Building Bazley's bound for ¹Σ⁺, ³Σ⁺ and ³Π in BeHeH⁵⁺ (line with spacings R and 2R, R = 1 bohr)

Two electrons move in the continuum around fixed nuclei: H, He and Be lie on a line in that order, with spacings R and 2R, where R = 1. In atomic units Ĥ = h₁ + h₂ + 1/r₁₂, with h = −∇²/2 − 1/r_H − 2/r_He − 4/r_Be. Energies omit the nuclear repulsion, 2/1 + 8/2 + 4/3 ≈ 7.333. The point group is C∞v, of whose rotations about the z axis only multiples of 45° are used to sort the states. In each of the sectors ¹Σ⁺ (totally symmetric), ³Σ⁺ and ³Π (transforming like x), the levels are E₀ ≤ E₁ ≤ …, with each multiplet counted once. Which configurations carry the lower bound on E₀?

Bounds are rounded outwards (lower ones down, upper ones up). Gaps and percentages come from the printed numbers.

The states of h below −1.16 are counted by the eigenvalues above 1 of its Birman–Schwinger kernel. Expanding that in 1950 Sturmians, with a bound on the rest, shows that eigenvalue number 29 is at most 0.984, so there are only 28: 10×σ + 5×π + 3×δ + φ. Gaussian orbitals |i⟩ approximate those, and 5×σ + 2×π more, marked °, allow for correlation. Bounds on their residuals prove h ≥ Σ eᵢ|i⟩⟨i| − 1.16(1 − P), where P projects on all 37. These are the main ones used below, with their radius about the centre of charge, their mean inverse distance from each kind of centre (which shows where they sit) and their e:

orbital | √⟨r²⟩ | ⟨1/r_H⟩ | ⟨1/r_He⟩ | ⟨1/r_Be⟩ | e
1σ | 1.08 | 0.33 | 0.50 | 4.00 | −9.342
2σ | 1.24 | 0.96 | 2.03 | 0.55 | −4.994
3σ | 1.37 | 0.76 | 0.88 | 0.94 | −3.495
1π | 1.50 | 0.37 | 0.54 | 0.98 | −3.313
4σ | 2.0 | 0.28 | 0.38 | 1.05 | −3.001
5σ | 2.2 | 1.00 | 0.95 | 0.47 | −2.532
2π | 1.9 | 0.59 | 0.73 | 0.57 | −2.510
6σ | 2.3 | 0.63 | 0.56 | 0.56 | −2.007
3π | 2.9 | 0.29 | 0.37 | 0.48 | −1.768
4π | 2.6 | 0.50 | 0.49 | 0.47 | −1.669
8σ | 3.6 | 0.22 | 0.27 | 0.50 | −1.585
5π | 3.5 | 0.34 | 0.40 | 0.36 | −1.424
6π° | 2.1 | 0.51 | 0.92 | 0.84 | −0.929
13σ° | 2.2 | 0.52 | 0.69 | 1.84 | −0.481
7π° | 2.0 | 0.40 | 0.64 | 1.56 | −0.467
15σ° | 1.9 | 0.43 | 0.90 | 3.24 | 0.180

Without repulsion a configuration has its bare energy, the sum of its e. A state with an electron outside P is only known to lie above −9.342 − 1.16 = −10.502, a ceiling on every bound from these orbitals. Bazley's projection restores part of the repulsion: by Cauchy–Schwarz, 1/r₁₂ is at least the operator that is (Q r₁₂ Q)⁻¹ on a set Q of configurations and 0 elsewhere, so that replacement lowers every level. A bound is set either by an eigenvalue of the matrix inside Q or by something left outside. Q starts from the lowest configuration. Each later step adds the lowest one outside if that holds the bound down, and otherwise the one that gains most at that step. The first few give a certificate: with their bare energies D on a diagonal and a rounded matrix M ≥ Q r₁₂ Q, completing squares in D + M⁻¹ − x leaves as many negative ones as there are eigenvalues below x. That is done with the exact M⁻¹ and shown rounded, without terms under 0.0005, and rounding M and x can leave it a little below the table's row for the same configurations. The conclusions use each table's last row, and not these short certificates.

¹Σ⁺ has 15·16/2 (σ⊗σ) + 7·8/2 (π⊗π) + 3·4/2 (δ⊗δ) + 1·2/2 (φ⊗φ) = 155 configurations. From above, 128 correlated Gaussians give −16.3338, which leaves 2.3502 to recover from bare (1σ)².

added to Q | its bare energy | bound set by | E₀ ≥ | recovered
(1σ)² | −9.342 − 9.342 = −18.684 | Q's matrix | −16.858 | 77.7%
1σ 4σ | −9.342 − 3.001 = −12.343 | Q's matrix | −16.824 | 79.1%
1σ 15σ° | −9.342 + 0.180 = −9.162 | Q's matrix | −16.791 | 80.5%
1σ 13σ° | −9.342 − 0.481 = −9.823 | Q's matrix | −16.766 | 81.6%
1σ 8σ | −9.342 − 1.585 = −10.927 | Q's matrix | −16.736 | 82.9%
1σ 3σ | −9.342 − 3.495 = −12.837 | Q's matrix | −16.718 | 83.7%
1σ 6σ | −9.342 − 2.007 = −11.349 | Q's matrix | −16.702 | 84.3%
all 155 |  | Q's matrix | −16.558 | 90.5%

For the first three, with x = −16.793:

rows of M | rows of M⁻¹, to four decimals | diagonal of D + M⁻¹ − x
0.548  −0.127  −0.110 | 1.9020  0.1895  0.1659 | 0.0110
−0.127  1.386  −0.127 | 0.1895  0.7464  0.0822 | 5.1964
−0.110  −0.127  1.406 | 0.1659  0.0822  0.7316 | 8.3626

The quadratic form is about 8.363(v₃ + 0.020v₁ + 0.010v₂)² + 5.196(v₂ + 0.036v₁)² + 0.0010v₁². Outside Q nothing is below 1σ 2σ at −14.336, so E₀ ≥ −16.793, against the table's −16.791.

³Σ⁺ has 15·14/2 (σ⊗σ) + 7·6/2 (π⊗π) + 3·2/2 (δ⊗δ) = 129 configurations. From above, 256 correlated Gaussians give −13.8085, which leaves 0.5275 to recover from bare 1σ 2σ.

added to Q | its bare energy | bound set by | E₀ ≥ | recovered
1σ 2σ | −9.342 − 4.994 = −14.336 | Q's matrix | −13.849 | 92.3%
1σ 3σ | −9.342 − 3.495 = −12.837 | Q's matrix | −13.834 | 95.2%
2σ 3σ | −4.994 − 3.495 = −8.489 | Q's matrix | −13.832 | 95.5%
1σ 5σ | −9.342 − 2.532 = −11.874 | Q's matrix | −13.831 | 95.7%
2σ 4σ | −4.994 − 3.001 = −7.995 | Q's matrix | −13.829 | 96.1%
2σ 13σ° | −4.994 − 0.481 = −5.475 | Q's matrix | −13.828 | 96.3%
1σ 6σ | −9.342 − 2.007 = −11.349 | Q's matrix | −13.827 | 96.5%
all 129 |  | Q's matrix | −13.819 | 98.0%

For the first three, with x = −13.833:

rows of M | rows of M⁻¹, to four decimals | diagonal of D + M⁻¹ − x
2.054  −0.408  −0.119 | 0.5134  0.1245  0.0316 | 0.0104
−0.408  1.673  0.040 | 0.1245  0.6282  −0.0058 | 1.6242
−0.119  0.040  1.775 | 0.0316  −0.0058  0.5656 | 5.9096

The quadratic form is about 5.910(v₃ + 0.005v₁ − 0.001v₂)² + 1.624(v₂ + 0.077v₁)² + 0.0007v₁². Outside Q nothing is below 1σ 4σ at −12.343, so E₀ ≥ −13.833, against the table's −13.832.

³Π has 15·7 (σ⊗π) + 7·3 (π⊗δ) + 3·1 (δ⊗φ) = 129 configurations. From above, 256 correlated Gaussians give −11.8503, which leaves 0.8047 to recover from bare 1σ 1π.

added to Q | its bare energy | bound set by | E₀ ≥ | recovered
1σ 1π | −9.342 − 3.313 = −12.655 | Q's matrix | −11.925 | 90.7%
1σ 3π | −9.342 − 1.768 = −11.110 | Q's matrix | −11.913 | 92.2%
1σ 6π° | −9.342 − 0.929 = −10.271 | Q's matrix | −11.906 | 93.1%
1σ 7π° | −9.342 − 0.467 = −9.809 | Q's matrix | −11.901 | 93.7%
1π 4σ | −3.313 − 3.001 = −6.314 | Q's matrix | −11.897 | 94.2%
1σ 4π | −9.342 − 1.669 = −11.011 | Q's matrix | −11.894 | 94.6%
1σ 5π | −9.342 − 1.424 = −10.766 | Q's matrix | −11.891 | 94.9%
all 129 |  | Q's matrix | −11.871 | 97.4%

For the first three, with x = −11.907:

rows of M | rows of M⁻¹, to four decimals | diagonal of D + M⁻¹ − x
1.370  −0.299  −0.133 | 0.7590  0.1002  0.0741 | 0.0110
−0.299  2.660  −0.535 | 0.1002  0.4096  0.1114 | 1.2066
−0.133  −0.535  2.086 | 0.0741  0.1114  0.5127 | 2.1487

The quadratic form is about 2.149(v₃ + 0.034v₁ + 0.052v₂)² + 1.201(v₂ + 0.080v₁)² + 0.0007v₁². Outside Q nothing is below 1σ 2π at −11.852, so E₀ ≥ −11.907, against the table's −11.906.

Taking out of the full Q every configuration with an orbital of one symmetry lowers the bounds by:

orbitals | ¹Σ⁺ | ³Σ⁺ | ³Π
σ | 2.126 (to bare (1σ)²) | 0.517 (to bare 1σ 2σ) | 0.784 (to bare 1σ 1π)
π | 0.046 | 0.001 | 0.784 (to bare 1σ 1π)
δ | under 0.001 | under 0.001 | 0.002
φ | under 0.001 | unused | under 0.001

The full bounds took 28 s. In the vector that attains each (uncertified), the slack comes from the projected repulsion and from replacing h by e. Those two parts reach from the unrounded bound up to that vector's own true energy, and so need not add up to the gap to the Gaussians' upper bound. That gap is also given relative to the ionization energy (the ion's ground energy, from a separate trial function, less this level's upper bound: −9.337 + 16.333 = 6.996 for ¹Σ⁺, −9.337 + 13.808 = 4.471 for ³Σ⁺, −9.337 + 11.850 = 2.513 for ³Π).

sector | leading weights | true − projected repulsion | ⟨h₁ + h₂⟩ − bare | gap
¹Σ⁺ | (1σ)² 0.988, 1σ 4σ 0.0032, 1σ 3σ 0.0023 | 2.2648 − 2.0430 = 0.2218 | 0.0245 | 0.2242 (3.2%)
³Σ⁺ | 1σ 2σ 0.992, 1σ 3σ 0.0067, 1σ 5σ 0.00022 | 0.5060 − 0.5049 = 0.0011 | 0.0094 | 0.0105 (0.23%)
³Π | 1σ 1π 0.913, 1σ 2π 0.073, 1σ 3π 0.0084 | 0.7140 − 0.7001 = 0.0139 | 0.0134 | 0.0207 (0.82%)